Ground-state bootstrap of two coupled Kerr oscillators with two-photon driving

Bosonic modes a and b have, with no cut-off on the number of quanta,
  H = a†²a² − 0.25(a†² + a²) + b†²b² + b†b − (b†² + b²) − 0.25(a†b + b†a).
Bound its lowest eigenvalue E₀ on both sides.

Bounds, including derived ones, are rounded outwards (lower ones down, upper ones up). Widths and growth factors come from the printed numbers, and keep two significant digits.

Means are taken in a ground state, averaged over (a, b) → (−a, −b) and complex conjugation, so they are real. The equations of motion are
  [a, H] = 2a†a² − 0.5a† − 0.25b
  [b, H] = 2b†b² − 0.25a − 2b† + b
Stationarity, ⟨[O, H]⟩ = 0, gives
  O = a²: 4⟨a†a³⟩ + 2⟨a²⟩ − ⟨a†a⟩ − 0.5⟨ab⟩ − 0.5 = 0
  O = a†b: −2⟨a†b†a²⟩ + 2⟨b†²ab⟩ − 0.25⟨a†a⟩ − 1.5⟨ab⟩ + ⟨b†a⟩ + 0.25⟨b†b⟩ = 0
  O = ab: 2⟨a†a²b⟩ + 2⟨b†ab²⟩ − 0.25⟨a²⟩ + ⟨ab⟩ − 2.5⟨b†a⟩ − 0.25⟨b²⟩ = 0
  O = b²: 4⟨b†b³⟩ − 0.5⟨ab⟩ + 4⟨b²⟩ − 4⟨b†b⟩ − 2 = 0
No operator lowers the ground energy, so ⟨O†[H, O]⟩ ≥ 0:
  O = a: −2⟨a†²a²⟩ + 0.5⟨a²⟩ + 0.25⟨b†a⟩ ≥ 0
  O = a†: 2⟨a†²a²⟩ − 0.5⟨a²⟩ + 4⟨a†a⟩ − 0.25⟨b†a⟩ ≥ 0
  O = b: −2⟨b†²b²⟩ + 0.25⟨b†a⟩ + 2⟨b²⟩ − ⟨b†b⟩ ≥ 0
  O = b†: 2⟨b†²b²⟩ − 0.25⟨b†a⟩ − 2⟨b²⟩ + 5⟨b†b⟩ + 1 ≥ 0
  O = a†a: ⟨a²⟩ + 0.25⟨b†a⟩ ≥ 0
  O = a†b: 2⟨a†²b†a²b⟩ − 2⟨a†b†²ab²⟩ + 0.25⟨a†b†a²⟩ − 0.5⟨b†a²b⟩ + 2⟨a†ab²⟩ + 3⟨a†b†ab⟩ − 0.25⟨b†²ab⟩ − 2⟨b†²b²⟩ + 0.25⟨b†a⟩ + 2⟨b²⟩ − ⟨b†b⟩ ≥ 0

For a short certificate, H equals −0.79 + Σ v†Gv, where the positive pivots of G's Gaussian elimination show that it is a sum of squares:
  v = (b², a², a†a, 1), G = [1, 0, 0, −0.6987; 0, 0.91496, 0, −0.27948; 0, 0, 0.08504, −0.09196; −0.6987, −0.27948, −0.09196, 0.67846], pivots ≈ 1.0, 0.91, 0.085, 0.0055
    v†Gv = a†²a² + b†²b² − 0.27948(a†² + a²) − 0.09888a†a − 0.6987(b†² + b²) + 0.67846
  v = (b, a, b†, a†), G = [0.8986, −0.2815, −0.3013, −0.09422; −0.2815, 0.08874, 0.09422, 0.02948; −0.3013, 0.09422, 0.1014, 0.0315; −0.09422, 0.02948, 0.0315, 0.01014], pivots ≈ 0.90, 5.6×10⁻⁴, 3.2×10⁻⁴, 2.3×10⁻⁴
    v†Gv = 0.02948(a†² + a²) + 0.09888a†a − 0.25(a†b + b†a) − 0.3013(b†² + b²) + b†b + 0.11154
So E₀ ≥ −0.79.

By themselves, squares O†O with O above degree 2 add nothing, since their leading terms can't cancel. They count in the rows that impose both ⟨O†O⟩ ≥ 0 and ⟨O†[H, O]⟩ ≥ 0. The table has the least and greatest ⟨H⟩ that the constraints allow, for all O up to a degree, from exactly checked semidefinite duals. The width between them is relative to 0.186, the best upper bound's gain over the best coherent state, whose energy is about −0.525.

constraints | free moments | lower | upper | width | seconds
squares only | 25 | −0.755 | none | — | 0.04
both, degree 2 | 35 | −0.755 | −0.464 | 1.6 | 0.1
both, degree 3 | 76 | −0.711585 | −0.655 | 0.30 | 0.8
both, degree 4 | 138 | −0.711494383 | −0.7099 | 0.0086 | 8
both, degree 5 | 225 | −0.711494380 | −0.711494379 | 5.4×10⁻⁹ | 82

A trial state with 30 oscillator states a mode gives E₀ ≤ −0.711494379. With constraints left out at degree 4, and a looser tolerance that alone can cost up to 2×10⁻⁹, each bound's distance from the opposite end of the best interval, [−0.711494380, −0.711494379], grows by the factor in brackets:

restriction | lower | upper
O above degree 2 only annihilates | −0.725 (×3.4×10⁶) | −0.588 (×77)
O above degree 2 has at most one creation operator | −0.7115021 (×1900) | −0.666 (×29)
no O above degree 2 mixes modes | −0.71163 (×34000) | −0.658 (×34)
⟨O†[H, O]⟩ ≥ 0 only to degree 3, stationarity kept | −0.711494384 (×1.3) | −0.698 (×8.5)
⟨O†O⟩ only to degree 3 | −0.711510 (×3900) | −0.661 (×32)

With ⟨H⟩ at most the trial state's energy, the constraints bound other means, beside uncertified values.

mean of | certified at degree 4 | an optimum with squares only
a†a | [0.93986, 0.93987] | 0.90
b†b | [0.39933, 0.39934] | 0.42
a†²a² | [0.09396, 0.09397] | 0.091
a†² + a² | [0.59243, 0.59244] | 0.59
a†b + b†a | [0.85307, 0.85308] | 0.87
a†b† + ab | [0.68478, 0.68479] | 0.72
a†b†ab | [0.30578, 0.30580] | 0.38

The best coherent state, rounded to a = 0.6 and b = 0.8, gives E₀ ≤ −0.520. On the Fock states |0, 1⟩, |0, 3⟩, |1, 0⟩, |1, 2⟩, |2, 1⟩,
  H = [1, −√6, −0.25, 0, −0.25√2; −√6, 9, 0, −0.25√3, 0; −0.25, 0, 0, −√2, 0; 0, −0.25√3, −√2, 4, −0.5; −0.25√2, 0, 0, −0.5, 3],
and the vector (0.34, 0.1, 1, 0.33, 0.08) gives E₀ ≤ −0.55. The ratio ⟨a†²a²⟩/⟨a†a⟩² is in [0.1063, 0.1064], so the number distribution is narrower than Poisson's. The covariance of a†a and b†b is negative, in [−0.06955, −0.06951].